Two-dimensional C⁴⁺ in a cavity of radius 0.08: a lower bound from the local energy, built term by term

Electrons 1 and 2 move in the xy plane around a fixed nucleus of charge 6. Their distances from it are a and b, and from each other u, and ∇ acts on the coordinates of both. A hard wall confines them to a ≤ 0.08 and b ≤ 0.08. E is the ground-state energy. In atomic units
  H = −∇²/2 + V, with V = −6/a − 6/b + 1/u.
A large variational calculation gives E ≈ 366.743 (computed). The task is to prove a lower bound without a basis set.

The configurations are |a − b| ≤ u ≤ a + b, with a ≤ 0.08 and b ≤ 0.08. The cosines of the triangle's angles at 1, 2 and the nucleus are c₁ = (a² + u² − b²)/(2au), c₂ = (b² + u² − a²)/(2bu) and c = (a² + b² − u²)/(2ab). The lowest state is unique and has no nodes, so it is a function of a, b and u that is symmetric in a and b. With Δ = ∇²,
  |∇a|² = 1, |∇b|² = 1, |∇u|² = 2, ∇a·∇b = 0, ∇a·∇u = c₁, ∇b·∇u = c₂, Δa = 1/a, Δb = 1/b, Δu = 2/u.

The local energy of φ = exp(−S) is
  W = Hφ/φ = V + ΔS/2 − |∇S|²/2.
For any state ψ of this form, integration by parts gives ⟨ψ|H − W|ψ⟩ = ∫|∇ψ − ψ∇φ/φ|²/2 ≥ 0, so E ≥ inf W (Barta's inequality). Here S must be finite inside the region. It may have cusps, but no kink across a surface, which would add a delta function to W. W is concave in the coefficients of S, so optimizing them is a convex problem with one constraint for each configuration, and only a few constraints are active. Adding a multiple of f to S changes W at the rate Δf/2 − ∇S·∇f. It can raise the best bound by at most its coefficient times the sum of these rates, weighted by the active constraints' Lagrange multipliers. Limits are for ε → 0⁺. Where W diverges, the constraint is that its leading coefficient is not negative, and the rates are those of that coefficient. The rates use the printed coefficients. Multipliers and optimized values are only computed. The multipliers add up to 1, apart from those where W diverges, and negligible ones are left out. “Proved” means that W ≥ the bound, with its denominators cleared, was verified rigorously for all configurations by Bernstein subdivision. Proved bounds are rounded down, and the gaps and their percentages come from the bounds and E as printed.

Start with S = α(a + b) + βu + γ(ln(0.0064 − a²) + ln(0.0064 − b²)), for which
  W = (α − 12)/(2a) + (α − 12)/(2b) + (β + 1)/u − β² − 2γ/(4/625 − a²) − 2γa²/(4/625 − a²)² − 2γ/(4/625 − b²) − 2γb²/(4/625 − b²)² − (α − 2γa/(0.0064 − a²))²/2 − (α − 2γb/(0.0064 − b²))²/2 − βc₁(α − 2γa/(0.0064 − a²)) − βc₂(α − 2γb/(0.0064 − b²)).
With γ = −0.95, β = −0.5 and α = 12, E ≥ 301 is proved, which leaves a gap of 66 to the computed E.
At the optimum, the active constraints are:
  (1) a = 0.0464, b = 0.0464, u = 0.0383 (49° apart as seen from the nucleus): multiplier 1
  (2) a = 0.03 + ε, b = ε, u = 0.03 (electron 2 at the nucleus, in line on the same side of the nucleus): εW → α/2 − 6, multiplier 87
Constraint (1) lies on a = b, where
  W = −β²(4b² − u²)/(4b²) + (α − 12)/b + (β + 1)/u − 2500γ/(4 − 625b²) − 1562500γb²/(4 − 625b²)² − (α + 0.5βu/b − 1250γb/(4 − 625b²))².

Each new term comes from a scan of simple ones, with constants sized from the variational wave function. Every candidate in turn is added, with all the coefficients roughly optimized, and one is picked by how much of the gap it closes, with a penalty for a long Δf. The other candidates shown are sampled afterwards, favouring those that gain, but leaving out any that beat it or nearly tie. Pairs of the candidates shown are tried too, though some may be skipped. A pair is kept only if it looks clearly better than those tried that include the term picked and have no tiny coefficient. The search also tries dropping a term that it added earlier, or changing any constant in it. These tries are reported only when they are adopted.

Round 1. About 140 candidates are tried for a term δf, including these:
  f = (a − b)²/(0.05 + a + b), Δf = 2(a − b)/(a(0.05 + a + b)) − 2(a − b)/(b(0.05 + a + b)) + 4/(0.05 + a + b) − (a − b)²/(a(0.05 + a + b)²) − (a − b)²/(b(0.05 + a + b)²) + 4(a − b)²/(0.05 + a + b)³.
  f = abu/(0.1 + a + b + u)².
  f = ln(1/1000 + a²) + ln(1/1000 + b²), Δf = 4/(1/1000 + a²) − 4a²/(1/1000 + a²)² + 4/(1/1000 + b²) − 4b²/(1/1000 + b²)².
  f = (a − b)²/(0.2 + a + b), Δf = 2(a − b)/(a(0.2 + a + b)) − 2(a − b)/(b(0.2 + a + b)) + 4/(0.2 + a + b) − (a − b)²/(a(0.2 + a + b)²) − (a − b)²/(b(0.2 + a + b)²) + 4(a − b)²/(0.2 + a + b)³.
  f = a²/(0.03 + a) + b²/(0.03 + b), Δf = 4/(0.03 + a) − 5a/(0.03 + a)² + 2a²/(0.03 + a)³ + 4/(0.03 + b) − 5b/(0.03 + b)² + 2b²/(0.03 + b)³.
  f = b²/(0.2 + a + u) + a²/(0.2 + b + u).
With all the coefficients optimized again:
  f | rates at (1), (2) | weighted sum | best δ | bound
  (a − b)²/(0.05 + a + b) | 14, −0.45 | −25 | no gain (meaning under about 1% of what is left to gain)
  abu/(0.1 + a + b + u)² | −1.5, 0.018 | 0.066 | no gain
  ln(1/1000 + a²) + ln(1/1000 + b²) | −1500, 0 | −1500 | −0.032 | 349
  (a − b)²/(0.2 + a + b) | 6.8, −0.14 | −5.4 | no gain
  a²/(0.03 + a) + b²/(0.03 + b) | −33, 0 | −33 | −1.7 | 344
  b²/(0.2 + a + u) + a²/(0.2 + b + u) | −6.2, −0.0085 | −6.9 | −4.6 | 322
Keep ln(1/1000 + a²) + ln(1/1000 + b²), so that S = α(a + b) + βu + γ(ln(0.0064 − a²) + ln(0.0064 − b²)) + δ(ln(0.001 + a²) + ln(0.001 + b²)).
With δ = −0.032, γ = −1, β = −0.4 and α = 12, E ≥ 348.2 is proved, which leaves a gap of 19.
At the optimum, the active constraints are:
  (1) a = 0.0481, b = 0.0089, u = 0.0392 (in line on the same side of the nucleus): multiplier 0.7
  (2) a = 0.047, b = 0.047, u = 0.05 (64° apart as seen from the nucleus): multiplier 0.3
  (3) a = 0.08 − ε, b = 0.08 − ε, u = ε (electrons 1 and 2 together, both at the wall): ε²W → −γ² − γ, multiplier 160
  (4) a = 0.03 + ε, b = ε, u = 0.03 (electron 2 at the nucleus, in line on the same side of the nucleus): εW → α/2 − 6, multiplier 1.9

Round 2. About 140 candidates are tried for a term ηf, including these:
  f = u²/(0.1 + u), Δf = 8/(0.1 + u) − 10u/(0.1 + u)² + 4u²/(0.1 + u)³.
  f = ab/(a + b), Δf = a/(b(a + b)) + b/(a(a + b)) − 3a/(a + b)² − 3b/(a + b)² + 4ab/(a + b)³.
  f = ln(1/500 + (a − u)²) + ln(1/500 + (b − u)²).
  f = b(a − u)/(0.03 + a + u) + a(b − u)/(0.03 + b + u).
  f = ln(0.01 + u²), Δf = 8/(0.01 + u²) − 8u²/(0.01 + u²)².
  f = (b − u)²/(0.1 + a) + (a − u)²/(0.1 + b).
With all the coefficients optimized again:
  f | rates at (1), (2), (3), (4) | weighted sum | best η | bound
  u²/(0.1 + u) | 10, −2.3, 0, 0 | 6.3 | 0.88 | 354.2
  ab/(a + b) | 16, −17, 0, 0.5 | 7.1 | 0.42 | 350.8
  ln(1/500 + (a − u)²) + ln(1/500 + (b − u)²) | 87, 2000, 0, −10 | 640 | 0.0018 | 349.4
  b(a − u)/(0.03 + a + u) + a(b − u)/(0.03 + b + u) | 50, −8.3, 0, 0.38 | 33 | 0.14 | 351.9
  ln(0.01 + u²) | 170, −23, 0, 0 | 110 | 0.062 | 354.6
  (b − u)²/(0.1 + a) + (a − u)²/(0.1 + b) | 20, 27, 0, −0.23 | 22 | 0.18 | 351.5
Keep ln(0.01 + u²), so that S = α(a + b) + βu + γ(ln(0.0064 − a²) + ln(0.0064 − b²)) + δ(ln(0.001 + a²) + ln(0.001 + b²)) + η ln(0.01 + u²).
With η = 0.06, δ = −0.032, γ = −1, β = −0.97 and α = 12, E ≥ 354.3 is proved, which leaves a gap of 12.
At the optimum, the active constraints are:
  (1) a = 0.045, b = 0.009, u = 0.036 (in line on the same side of the nucleus): multiplier 0.59
  (2) a = 0.046, b = 0.046, u = 0.082 (126° apart as seen from the nucleus): multiplier 0.35
  (3) a = 0.015, b = 0.009, u = 0.006 (in line on the same side of the nucleus): multiplier 0.04
  (4) a = 0.047, b = 0.047, u = 0.006 (7° apart as seen from the nucleus): multiplier 0.02
  (5) a = 0.08 − ε, b = 0.08 − ε, u = ε (electrons 1 and 2 together, both at the wall): ε²W → −γ² − γ, multiplier 210
  (6) a = 0.03 + ε, b = ε, u = 0.03 (electron 2 at the nucleus, in line on the same side of the nucleus): εW → α/2 − 6, multiplier 2.2

Round 3. About 120 candidates are tried for a term ζf, including these:
  f = ab/(a + b).
  f = (a − b)²/(0.05 + u)², Δf = 2(a − b)/(a(0.05 + u)²) − 2(a − b)/(b(0.05 + u)²) + 4/(0.05 + u)² − 4(a − b)²/(u(0.05 + u)³) + 8(a − b)(c₂ − c₁)/(0.05 + u)³ + 12(a − b)²/(0.05 + u)⁴.
  f = ln(0.01 + a² + u²) + ln(0.01 + b² + u²), Δf = 12/(0.01 + a² + u²) − 4a²/(0.01 + a² + u²)² − 8u²/(0.01 + a² + u²)² − 8auc₁/(0.01 + a² + u²)² + 12/(0.01 + b² + u²) − 4b²/(0.01 + b² + u²)² − 8u²/(0.01 + b² + u²)² − 8buc₂/(0.01 + b² + u²)².
  f = ab, Δf = a/b + b/a.
With all the coefficients optimized again:
  f | rates at (1), (2), (3), (4), (5), (6) | weighted sum | best ζ | bound
  ab/(a + b) | 14, −16, −3.8, −17, 0, 0.5 | 3.3 | no gain
  (a − b)²/(0.05 + u)² | −680, 110, 230, 640, 0, −4.7 | −350 | −0.0082 | 356.8
  ln(0.01 + a² + u²) + ln(0.01 + b² + u²) | 435, −925, 1100, 400, 0, 0 | −15 | no gain
  ab | 1.7, −2.0, 0.77, −2.1, 0, 0.015 | 0.32 | 1.4 | 354.8
Keep (a − b)²/(0.05 + u)², so that S = α(a + b) + βu + γ(ln(0.0064 − a²) + ln(0.0064 − b²)) + δ(ln(0.001 + a²) + ln(0.001 + b²)) + η ln(0.01 + u²) + ζ(a − b)²/(0.05 + u)².
With ζ = −0.008, η = 0.05, δ = −0.035, γ = −1, β = −0.86 and α = 12, E ≥ 356.5 is proved, which leaves a gap of 10.
At the optimum, the active constraints are:
  (1) a = 0.045, b = 0.045, u = 0.071 (104° apart as seen from the nucleus): multiplier 0.51
  (2) a = 0.0428, b = 0.0103, u = 0.0325 (in line on the same side of the nucleus): multiplier 0.29
  (3) a = 0.012, b = 0.012, u = 0.013 (66° apart as seen from the nucleus): multiplier 0.2
  (4) a = 0.08 − ε, b = 0.08 − ε, u = ε (electrons 1 and 2 together, both at the wall): ε²W → −γ² − γ, multiplier 240
  (5) a = ε + ε², b = ε², u = ε (both at the nucleus, in line on the same side of the nucleus): ε²W → α/2 − 6, multiplier 8.7

Round 4. About 70 candidates are tried for a term κf, including these:
  f = a²u + b²u, Δf = 2a²/u + 2b²/u + 8u + 4ac₁ + 4bc₂.
  f = ab/(0.3 + a + b + u), Δf = a/(b(0.3 + a + b + u)) + b/(a(0.3 + a + b + u)) − a(3 + 2c₂)/(0.3 + a + b + u)² − 2ab/(u(0.3 + a + b + u)²) − b(3 + 2c₁)/(0.3 + a + b + u)² + 4ab(2 + c₁ + c₂)/(0.3 + a + b + u)³.
  f = ab/(a + b + u), Δf = (a⁴ − 2a³b + a³u − 2ab³ + b⁴ + b³u)/(abu(a + b + u)²).
  f = (a² − b²)², Δf = 8a² + 8b².
  f = ab/(0.1 + a + b + u), Δf = a/(b(0.1 + a + b + u)) + b/(a(0.1 + a + b + u)) − a(3 + 2c₂)/(0.1 + a + b + u)² − 2ab/(u(0.1 + a + b + u)²) − b(3 + 2c₁)/(0.1 + a + b + u)² + 4ab(2 + c₁ + c₂)/(0.1 + a + b + u)³.
With all the coefficients optimized again:
  f | rates at (1), (2), (3), (4), (5) | weighted sum | best κ | bound
  a²u + b²u | −0.114, 0.137, 0.0867, 0, 0 | −0.0011 | no gain
  ab/(0.3 + a + b + u) | −3.8, 3.0, 1.5, 0, 0 | −0.77 | −0.58 | 357.1
  ab/(a + b + u) | −8.11, 12.6, −4.20, 0, 0.25 | 0.85 | 0.16 | 356.9
  (a² − b²)² | 0.016, 0.00025, 0.0012, 0, 0 | 0.0085 | 320 | 358.6
  ab/(0.1 + a + b + u) | −6.3, 6.0, 2.2, 0, 0 | −1.0 | −0.35 | 357.0
Keep (a² − b²)², so that S = α(a + b) + βu + γ(ln(0.0064 − a²) + ln(0.0064 − b²)) + δ(ln(0.001 + a²) + ln(0.001 + b²)) + η ln(0.01 + u²) + ζ(a − b)²/(0.05 + u)² + κ(a² − b²)².
With κ = 300, ζ = −0.009, η = 0.054, δ = −0.033, γ = −1, β = −0.92 and α = 12.01, E ≥ 358.3 is proved, which leaves a gap of 8.4.
At the optimum, the active constraints are:
  (1) a = 0.0496, b = 0.0128, u = 0.0556 (112° apart as seen from the nucleus): multiplier 0.7
  (2) a = 0.045, b = 0.045, u = 0.012 (15° apart as seen from the nucleus): multiplier 0.2
  (3) a = 0.048, b = 0.011, u = 0.037 (in line on the same side of the nucleus): multiplier 0.08
  (4) a = 0.017, b = 0.009, u = 0.008 (in line on the same side of the nucleus): multiplier 0.02
  (5) a = 0.08 − ε, b = 0.08 − ε, u = ε (electrons 1 and 2 together, both at the wall): ε²W → −γ² − γ, multiplier 170
  (6) a = ε + ε², b = ε², u = ε (both at the nucleus, in line on the same side of the nucleus): ε²W → α/2 − 6, multiplier 15

Round 5. About 70 candidates are tried for a term νf, including these:
  f = ln(0.3 + a + b + u), Δf = 1/(a(0.3 + a + b + u)) + 1/(b(0.3 + a + b + u)) + 2/(u(0.3 + a + b + u)) − 2(2 + c₁ + c₂)/(0.3 + a + b + u)².
  f = u/(0.2 + a + b), Δf = 2/(u(0.2 + a + b)) − 2(c₁ + c₂)/(0.2 + a + b)² − u/(a(0.2 + a + b)²) − u/(b(0.2 + a + b)²) + 4u/(0.2 + a + b)³.
  f = a²u² + b²u², Δf = 8a² + 8b² + 8u² + 8auc₁ + 8buc₂.
  f = ln(1/200 + a² + b² + u²), Δf = 3200(1 + 150a² + 150b²)/(1 + 200a² + 200b² + 200u²)².
  f = a³ + b³, Δf = 9a + 9b.
  f = ln(1/500 + a² + b²), Δf = 8/(1/500 + a² + b²) − 4a²/(1/500 + a² + b²)² − 4b²/(1/500 + a² + b²)².
  f = ab/(0.3 + a + b + u).
With all the coefficients optimized again:
  f | rates at (1), (2), (3), (4), (5), (6) | weighted sum | best ν | bound
  ln(0.3 + a + b + u) | −85, 75, 25, 520, 0, 1.7 | −6.6 | −0.053 | 358.8
  u/(0.2 + a + b) | −110, 270, 33, 540, 0, 0 | −9.6 | −0.028 | 358.8
  a²u² + b²u² | 0.010, 0.016, 0.012, 0.0019, 0, 0 | 0.011 | 190 | 360.2
  ln(1/200 + a² + b² + u²) | −330, 130, 140, 1300, 0, 0 | −170 | −0.019 | 360.3
  a³ + b³ | 0.0085, 0.022, 0.025, 0.10, 0, 0 | 0.014 | 11 | 358.6
  ln(1/500 + a² + b²) | −230, −500, −160, 1200, 0, 0 | −250 | −0.023 | 361.8
  ab/(0.3 + a + b + u) | 1.6, −5.5, 2.8, 2.0, 0, 0 | 0.28 | 1.1 | 358.8
Keep ln(1/500 + a² + b²), so that S = α(a + b) + βu + γ(ln(0.0064 − a²) + ln(0.0064 − b²)) + δ(ln(0.001 + a²) + ln(0.001 + b²)) + η ln(0.01 + u²) + ζ(a − b)²/(0.05 + u)² + κ(a² − b²)² + ν ln(1/500 + a² + b²).
With ν = −0.023, κ = 900, ζ = −0.005, η = 0.045, δ = −0.0204, γ = −0.9999, β = −0.85 and α = 12, E ≥ 361.7 is proved, which leaves a gap of 5.0.

So far, S = 12(a + b) − 0.85u − 0.9999(ln(0.0064 − a²) + ln(0.0064 − b²)) − 0.0204(ln(0.001 + a²) + ln(0.001 + b²)) + 0.045 ln(0.01 + u²) − 0.005(a − b)²/(0.05 + u)² + 900(a² − b²)² − 0.023 ln(0.002 + a² + b²)
gives E ≥ 361.7. The gap is 7.7% of the first one. Optimized, all the terms give 361.8, and leaving out one that was added earlier would give:
  without ln(1/1000 + a²) + ln(1/1000 + b²): 356.6
  without ln(0.01 + u²): 356.6
  without (a − b)²/(0.05 + u)²: 361.2
  without (a² − b²)²: 356.9

The search went further. Those steps are left out, as each gained little or was not proved, but they did lead to a better bound. The best one proved is E ≥ 362, which leaves a gap of 4.7, and comes from
  S = 12.005(a + b) − 0.845u − 0.9999(ln(0.0064 − a²) + ln(0.0064 − b²)) − 0.02(ln(0.001 + a²) + ln(0.001 + b²)) + 0.048 ln(0.01 + u²) − 0.0046(a − b)²/(0.05 + u)² + 920(a² − b²)² − 0.023 ln(0.002 + a² + b²) − 0.6(au + bu).